H₂⁺ at a bond length of 2 in a spheroidal cavity: a lower bound from the local energy, built term by term

An electron moves around two fixed nuclei on the z axis: A, of charge 1, at z = −1, and B, of charge 1, at z = 1. Its distances are a from A and b from B. A hard wall confines it to a + b ≤ 3. E is the ground-state energy. In atomic units, without the constant Coulomb energy between A and B,
  H = −∇²/2 + V, with V = −1/a − 1/b.
A large variational calculation gives E ≈ 1.15451 (computed). The task is to prove a lower bound without a basis set.

The configurations are |a − b| ≤ 2 ≤ a + b ≤ 3. Let c = (a² + b² − 4)/(2ab), the cosine of the angle between the directions to A and B. The lowest state is unique and has no nodes, so it is a function of a and b that is symmetric in a and b. With Δ = ∇²,
  |∇a|² = 1, |∇b|² = 1, ∇a·∇b = c, Δa = 2/a, Δb = 2/b.

The local energy of φ = exp(−S) is
  W = Hφ/φ = V + ΔS/2 − |∇S|²/2.
For any state ψ of this form, integration by parts gives ⟨ψ|H − W|ψ⟩ = ∫|∇ψ − ψ∇φ/φ|²/2 ≥ 0, so E ≥ inf W (Barta's inequality). Here S must be finite inside the region. It may have cusps, but no kink across a surface, which would add a delta function to W. W is concave in the coefficients of S, so optimizing them is a convex problem with one constraint for each configuration, and only a few constraints are active. Adding a multiple of f to S changes W at the rate Δf/2 − ∇S·∇f. It can raise the best bound by at most its coefficient times the sum of these rates, weighted by the active constraints' Lagrange multipliers. Limits are for ε → 0⁺. Where W diverges, the constraint is that its leading coefficient is not negative, and the rates are those of that coefficient. The rates use the printed coefficients. Multipliers and optimized values are only computed. The multipliers add up to 1, apart from those where W diverges, and negligible ones are left out. “Proved” means that W ≥ the bound, with its denominators cleared, was verified rigorously for all configurations by Bernstein subdivision. Proved bounds are rounded down, and the gaps and their percentages come from the bounds and E as printed.

Start with S = α(a + b) + β ln(3 − a − b), for which
  W = (α − 1)/a + (α − 1)/b − β/(a(3 − a − b)) − β/(b(3 − a − b)) − β/(3 − a − b)² − βc/(3 − a − b)² − (α − β/(3 − a − b))² − c(α − β/(3 − a − b))².
With β = −1 and α = 0.45, E ≥ 0.8 is proved, which leaves a gap of 0.35 to the computed E.
At the optimum, the active constraints are:
  (1) a = 1.14, b = 1.14 (in the midplane): multiplier 1
  (2) a = 2.5 − ε, b = 0.5 − ε (at the wall, on the axis, on the side of B): ε²W → −β²/2 − β/2, multiplier 1.9
Constraint (1) lies on a = b, where
  W = 2(α − 1)/b − 2β/(b(3 − 2b)) + β(2 − b²)/(b²(3 − 2b)²) − β/(3 − 2b)² − 2(b² − 1)(α − β/(3 − 2b))²/b⁴ − (α(b² − 2)/b² + α − β(b² − 2)/(b²(3 − 2b)) − β/(3 − 2b))²/2.

Each new term comes from a scan of simple ones, with constants sized from the variational wave function. Every candidate in turn is added, with all the coefficients roughly optimized, and one is picked by how much of the gap it closes, with a penalty for a long Δf. The other candidates shown are sampled afterwards, favouring those that gain, but leaving out any that beat it or nearly tie. Pairs of the candidates shown are tried too, though some may be skipped. A pair is kept only if it looks clearly better than those tried that include the term picked and have no tiny coefficient. The search also tries dropping a term that it added earlier, or changing any constant in it. These tries are reported only when they are adopted.

Round 1. About 35 candidates are tried for a term γf, including these:
  f = ln(a² + b²), Δf = 4(4 + a² + b²)/(a² + b²)².
  f = a²/(0.5 + a²) + b²/(0.5 + b²), Δf = 6/(0.5 + a²) − 14a²/(0.5 + a²)² + 8a⁴/(0.5 + a²)³ + 6/(0.5 + b²) − 14b²/(0.5 + b²)² + 8b⁴/(0.5 + b²)³.
  f = a² + b², Δf = 12.
  f = ab/(1 + a + b), Δf = 2a/(b(1 + a + b)) + 2b/(a(1 + a + b)) + 2c/(1 + a + b) − 2a(2 + c)/(1 + a + b)² − 2b(2 + c)/(1 + a + b)² + 4ab(1 + c)/(1 + a + b)³.
Two more from the sample are left out, because their weighted sums of rates are unreliable.
With all the coefficients optimized again:
  f | rates at (1), (2) | weighted sum | best γ | bound
  ln(a² + b²) | 0.47, 0 | 0.47 | 0.35 | 0.92
  a²/(0.5 + a²) + b²/(0.5 + b²) | −0.56, 0 | −0.56 | −0.34 | 0.98
  a² + b² | 2.1, 0 | 2.1 | 0.17 | 1.13
  ab/(1 + a + b) | −0.21, 0 | −0.21 | −1.0 | 1.02
Keep a² + b², so that S = α(a + b) + β ln(3 − a − b) + γ(a² + b²).
With γ = 0.172, β = −1 and α = 0.06, E ≥ 1.129 is proved, which leaves a gap of 0.026.
At the optimum, the active constraints are:
  (1) a = 1.72, b = 0.64 (on the side of B): multiplier 0.77
  (2) a = 1.55, b = 0.45 (between A and B, on the side of B): W = −2.42γ² + 800α/279 − 800β/279 + 6γ − 800/279, multiplier 0.23
  (3) a = 2.5 − ε, b = 0.5 − ε (at the wall, on the axis, on the side of B): ε²W → −β²/2 − β/2, multiplier 2
Constraint (2) lies on a = 1 + 0.5ℓ, b = 1 − 0.5ℓ for some ℓ, where
  W = 6γ + 2(α − β − 1)/(2 + ℓ) + 2(α − β − 1)/(2 − ℓ) − (γ(2 + ℓ) − γ(2 − ℓ))²/2.

Round 2. About 35 candidates are tried for a term δf, including these:
  f = (a − b)², Δf = 12 − 4a/b − 4b/a − 4c.
  f = (a + b)², Δf = 12 + 4a/b + 4b/a + 4c.
  f = ln(3.3 − a − b), Δf = −2/(a(3.3 − a − b)) − 2/(b(3.3 − a − b)) − 2(1 + c)/(3.3 − a − b)².
  f = (a − b)⁶, Δf = 12(a − b)⁵/a − 12(a − b)⁵/b + 60(1 − c)(a − b)⁴.
Two more from the sample are left out, because their weighted sums of rates are unreliable.
With all the coefficients optimized again:
  f | rates at (1), (2), (3) | weighted sum | best δ | bound
  (a − b)² | −0.58, −1.1, 0 | −0.70 | −0.0036 | 1.1311
  (a + b)² | −2.11, 11.5, 0 | 1.0 | 0.0036 | 1.1311
  ln(3.3 − a − b) | −0.011, −2.2, 0 | −0.51 | −0.014 | 1.1339
  (a − b)⁶ | 40, 65, 0 | 46 | 0.00027 | 1.1403
Keep (a − b)⁶, so that S = α(a + b) + β ln(3 − a − b) + γ(a² + b²) + δ(a − b)⁶.
With δ = 0.00026, γ = 0.176, β = −1 and α = 0.05, E ≥ 1.1396 is proved, which leaves a gap of 0.015.
At the optimum, the active constraints are:
  (1) a = 1.68, b = 0.74 (on the side of B): multiplier 0.59
  (2) a = 1.47, b = 0.53 (between A and B, on the side of B): multiplier 0.37
  (3) a = 2.21, b = 0.21 (on the axis, on the side of B): multiplier 0.04
  (4) a = 2.5 − ε, b = 0.5 − ε (at the wall, on the axis, on the side of B): ε²W → −β²/2 − β/2, multiplier 1.7
Constraint (3) lies on a = 2 + b, where
  W = (α − 192δ − 1)/b + 6γ − β/(b(1 − 2b)) − β/((1 − 2b)(2 + b)) − 2β/(1 − 2b)² + (α + 192δ − 1)/(2 + b) − (2α + 2γ(2 + b) + 2γb − 2β/(1 − 2b))²/2.

Round 3. About 30 candidates are tried for a term ηf, including these:
  f = (a + b)².
  f = ln(3.3 − a − b).
  f = 1/(a + b), Δf = −8/(ab(a + b)³).
  f = ln(0.3 + ab), Δf = −10(12 − 9a² − 9b² − 10a³b − 10ab³)/(ab(3 + 10ab)²).
  f = ln(1 + (a − b)²), Δf = 4(a − b)/(a(1 + (a − b)²)) − 4(a − b)/(b(1 + (a − b)²)) + 4(1 − c)/(1 + (a − b)²) + 8(a − b)²(c − 1)/(1 + (a − b)²)².
  f = (a + b)³, Δf = 6a²/b + 30a + 6b²/a + 30b + 12ac + 12bc.
With all the coefficients optimized again:
  f | rates at (1), (2), (3), (4) | weighted sum | best η | bound
  (a + b)² | −4.99, 10.3, −13.4, 0 | 0.33 | no gain (meaning under about 1% of what is left to gain)
  ln(3.3 − a − b) | 0.56, −2.0, 1.5, 0 | −0.35 | −0.0094 | 1.1420
  1/(a + b) | 0.334, −0.642, 0.895, 0 | −0.0047 | no gain
  ln(0.3 + ab) | −1.4, 1.9, −3.7, 0 | −0.27 | no gain
  ln(1 + (a − b)²) | −1.1, −1.7, −3.4, 0 | −1.4 | −0.0048 | 1.1460
  (a + b)³ | −13, 31, −34, 0 | 2.4 | 0.00025 | 1.1405
Keep ln(1 + (a − b)²), so that S = α(a + b) + β ln(3 − a − b) + γ(a² + b²) + δ(a − b)⁶ + η ln(1 + (a − b)²).
With η = −0.005, δ = 0.00022, γ = 0.18157, β = −1 and α = 0.0383, E ≥ 1.1456 is proved, which leaves a gap of 0.0089.
At the optimum, the active constraints are:
  (1) a = 1.77, b = 0.73 (on the side of B): multiplier 0.506
  (2) a = 1, b = 1 (between A and B, in the midplane): W = 2α − 2β + 6γ + 4η − 2, multiplier 0.29
  (3) a = 1.52, b = 0.48 (between A and B, on the side of B): multiplier 0.2
  (4) a = 1.26, b = 1.26 (in the midplane): multiplier 0.004
  (5) a = 1.5 − ε, b = 1.5 − ε (at the wall, in the midplane): ε²W → −5β²/18 − 5β/18, multiplier 1.9
  (6) a = 2 + ε, b = ε (at B): εW → α − β − 192δ − 4η/5 − 1, multiplier 0.14

Round 4. About 30 candidates are tried for a term ζf, including these:
  f = ln(0.3 + (a − b)²), Δf = 4(a − b)/(a(0.3 + (a − b)²)) − 4(a − b)/(b(0.3 + (a − b)²)) + 4(1 − c)/(0.3 + (a − b)²) + 8(a − b)²(c − 1)/(0.3 + (a − b)²)².
  f = (a − b)².
  f = ln(a + b), Δf = 2/(a(a + b)) + 2/(b(a + b)) − 2(1 + c)/(a + b)².
  f = 1/(a + b).
  f = ln(a² + b²).
  f = ab, Δf = 2a/b + 2b/a + 2c.
One more from the sample is left out, because its weighted sum of rates is unreliable.
With all the coefficients optimized again:
  f | rates at (1), (2), (3), (4), (5), (6) | weighted sum | best ζ | bound
  ln(0.3 + (a − b)²) | −2.8, 13, −4.9, 8.4, 0, −0.93 | 1.3 | 0.00056 | 1.1466
  (a − b)² | −0.29, 4, −0.51, 2.5, 0, −4 | 0.36 | 0.0023 | 1.1465
  ln(a + b) | −1.1, 1, 1.4, −1.0, 0, 0.5 | 0.079 | 0.032 | 1.1470
  1/(a + b) | 0.50, −0.5, −0.69, 0.44, 0, −0.25 | −0.063 | −0.038 | 1.1473
  ln(a² + b²) | −1.9, 3, 1.7, −1.6, 0, 0 | 0.24 | no gain
  ab | −2.5, 1, 2.9, −3.1, 0, 2 | −0.13 | −0.0047 | 1.1465
Keep 1/(a + b), so that S = α(a + b) + β ln(3 − a − b) + γ(a² + b²) + δ(a − b)⁶ + η ln(1 + (a − b)²) + ζ/(a + b).
With ζ = −0.04, η = −0.006, δ = 0.0002, γ = 0.1838, β = −1 and α = 0.0242, E ≥ 1.147 is proved, which leaves a gap of 0.0075.
At the optimum, the active constraints are:
  (1) a = 1.21, b = 1.21 (in the midplane): multiplier 0.48
  (2) a = 1.585, b = 0.415 (between A and B, on the side of B): multiplier 0.28
  (3) a = 1.8, b = 0.62 (on the side of B): multiplier 0.22
  (4) a = 2.21, b = 0.21 (on the axis, on the side of B): multiplier 0.02
  (5) a = 2.5 − ε, b = 0.5 − ε (at the wall, on the axis, on the side of B): ε²W → −β²/2 − β/2, multiplier 1.8
  (6) a = 2 + ε, b = ε (at B): εW → α − β − 192δ − ζ/4 − 4η/5 − 1, multiplier 0.075

Round 5. Try other constants in the term ln(1 + (a − b)²), written as ln((a − b)² + k):
  k = 0.2: 1.1434
  k = 0.5: 1.1455
  k = 3: 1.1505
  k = 5: 1.1522
Keep k = 5, so that S = α(a + b) + β ln(3 − a − b) + γ(a² + b²) + δ(a − b)⁶ + η ln(5 + (a − b)²) + ζ/(a + b).
With ζ = −0.145, η = −0.08, δ = 0.00014, γ = 0.20558, β = −1 and α = −0.04484, E ≥ 1.1521 is proved, which leaves a gap of 0.0024.
At the optimum, the active constraints are:
  (1) a = 1.23, b = 1.23 (in the midplane): multiplier 0.607
  (2) a = 1.68, b = 0.37 (on the side of B): multiplier 0.32
  (3) a = 1.03, b = 1.03 (in the midplane): multiplier 0.05
  (4) a = 2.24, b = 0.24 (on the axis, on the side of B): multiplier 0.02
  (5) a = 2.03, b = 0.03 (on the axis, on the side of B): multiplier 0.003
  (6) a = 2.5 − ε, b = 0.5 − ε (at the wall, on the axis, on the side of B): ε²W → −β²/2 − β/2, multiplier 1.6

Round 6. About 20 candidates are tried for a term κf, including these:
  f = ln(1 + (a − b)²).
  f = ln(5 + a²) + ln(5 + b²), Δf = 6/(5 + a²) − 4a²/(5 + a²)² + 6/(5 + b²) − 4b²/(5 + b²)².
  f = ln(2 + a²) + ln(2 + b²), Δf = 6/(2 + a²) − 4a²/(2 + a²)² + 6/(2 + b²) − 4b²/(2 + b²)².
With all the coefficients optimized again:
  f | rates at (1), (2), (3), (4), (5), (6) | weighted sum | best κ | bound
  ln(1 + (a − b)²) | 2.6, −3.2, 3.8, −3.0, −26, 0 | 0.61 | 0.0015 | 1.15282
  ln(5 + a²) + ln(5 + b²) | −0.42, 0.60, 0.76, −1.8, −0.52, 0 | −0.063 | no gain
  ln(2 + a²) + ln(2 + b²) | −1.0, 1.3, 1.3, −2.5, −0.28, 0 | −0.18 | no gain
Keep ln(1 + (a − b)²), so that S = α(a + b) + β ln(3 − a − b) + γ(a² + b²) + δ(a − b)⁶ + η ln(5 + (a − b)²) + ζ/(a + b) + κ ln(1 + (a − b)²).
With κ = 0.0015, ζ = −0.17, η = −0.097, δ = 0.000129, γ = 0.20982, β = −1 and α = −0.0592, E ≥ 1.15276 is proved, which leaves a gap of 0.0018.

So far, S = −0.0592(a + b) − ln(3 − a − b) + 0.20982(a² + b²) + 0.000129(a − b)⁶ − 0.097 ln(5 + (a − b)²) − 0.17/(a + b) + 0.0015 ln(1 + (a − b)²)
gives E ≥ 1.15276. The gap is 0.49% of the first one. Optimized, all the terms give 1.15282, and leaving out one that was added earlier would give:
  without a² + b²: 1.104
  without (a − b)⁶: 1.1504
  without ln(5 + (a − b)²): 1.1473
  without 1/(a + b): 1.1461

The search went further. Those steps are left out, as each gained little or was not proved, but they did lead to a better bound. The best one proved is E ≥ 1.15293, which leaves a gap of 0.0016, and comes from
  S = −0.06562(a + b) − ln(3 − a − b) + 0.21183(a² + b²) + 0.000125(a − b)⁶ − 0.1065 ln(5 + (a − b)²) − 0.18/(a + b) + 0.003 ln(1 + (a − b)²) − 0.0002 ln(0.3 + (a − b)²).